A stack of three layers of electrons

Fermions with the Coulomb interaction fill parallel planes, each with density 1/(πr_s²) and a neutralizing background in that plane, with no tunnelling. In Hartree units, we bound the ground-state energy per particle, ε, for d = 20, 40 and 80.

Layer | Height z | Charge | r_s | Flavours | Principal masses
1 | 0 | −1 | 40 | 1 | 1, 4
2 | d | −1 | 40 | 2 | 1, 9
3 | 2d | −1 | 30 | 1 | 2, 10

Bounds on ε are rounded outwards (lower ones down, upper ones up). Gaps and the trial's gain come from the printed numbers.

A layer with ν flavours has kinetic energy at least t = 1/(ν m r_s²), and its Fermi sea has the exchange energy −8/(3π√ν r_s), with m the masses' geometric mean and exchange reduced by the ellipse. From above, each layer is independently a sea, a polarized sea or a crystal (a polarized determinant of Gaussians on a triangular lattice). Let x be its share of the particles.

Layer | Share x | t | Exchange | Best state | Kinetic | Potential
1 | 9/34 | 0.000312 | −0.0206 | crystal | 0.00149 | −0.02627
2 | 9/34 | 0.000104 | −0.0139 | crystal | 0.00132 | −0.02627
3 | 16/34 | 0.000248 | −0.0272 | crystal | 0.00150 | −0.03532
So Σxt = 0.000227 and ε ≤ −0.0290.

From below (Onsager, Lieb–Narnhofer), smear each charge of layer i, and its background, over a ball of radius Rᵢ, and let zᵢⱼ be the layers' distances. By Newton's theorem that can only lower repulsion. The smeared energy is positive, once the self-energies 3x/(5R) are added. A sheet's potential is −2πn|z|, so unsmearing the backgrounds costs xᵢ⟨|zᵢⱼ + h − h′| − zᵢⱼ⟩/r_s,j² for each ordered pair of layers, h and h′ being heights in their balls. Within a layer that's 18xR/(35r_s²). For hollow shells 3/5 and 18/35 become 1/2 and 2/3.

d = 20 | 1 | 2 | 3
R | 32 | 27 | 28
R/r_s | 0.80 | 0.68 | 0.93
self-energy | 0.004963 | 0.005882 | 0.010084
own background | 0.002723 | 0.002297 | 0.007529
The overlap 2–3 (27 + 28 > 20) costs 0.001245, 1–2 (32 + 27 > 20) costs 0.000897 and 1–3 (32 + 28 > 40) costs 0.000069. So ε ≥ 0.000227 − 0.020929 − 0.012549 − 0.002211, which certifies −0.0355.

d = 40 | 1 | 2 | 3
R | 39 | 36 | 31
R/r_s | 0.98 | 0.90 | 1.0
self-energy | 0.004072 | 0.004412 | 0.009108
own background | 0.003318 | 0.003063 | 0.008336
The overlap 1–2 (39 + 36 > 40) costs 0.000234 and 2–3 (36 + 31 > 40) costs 0.000189. So ε ≥ 0.000227 − 0.017592 − 0.014717 − 0.000423, which certifies −0.0326.

d = 80 | 1 | 2 | 3
R | 43 | 43 | 32
R/r_s | 1.1 | 1.1 | 1.1
self-energy | 0.003694 | 0.003694 | 0.008824
own background | 0.003659 | 0.003659 | 0.008605
The overlap 1–2 costs less than 0.000001. So ε ≥ 0.000227 − 0.016212 − 0.015923 − 0.000001, which certifies −0.0320.

ε ≥ | d = 20 | d = 40 | d = 80
equal shells | −0.0372 (R = 23) | −0.0340 (R = 27) | −0.0336 (R = 30)
unequal shells | −0.0371 | −0.0338 | −0.0332
unequal balls | −0.0355 | −0.0326 | −0.0320
best gap/0.0292, the trial's gain over Σxt | 22% | 12% | 10%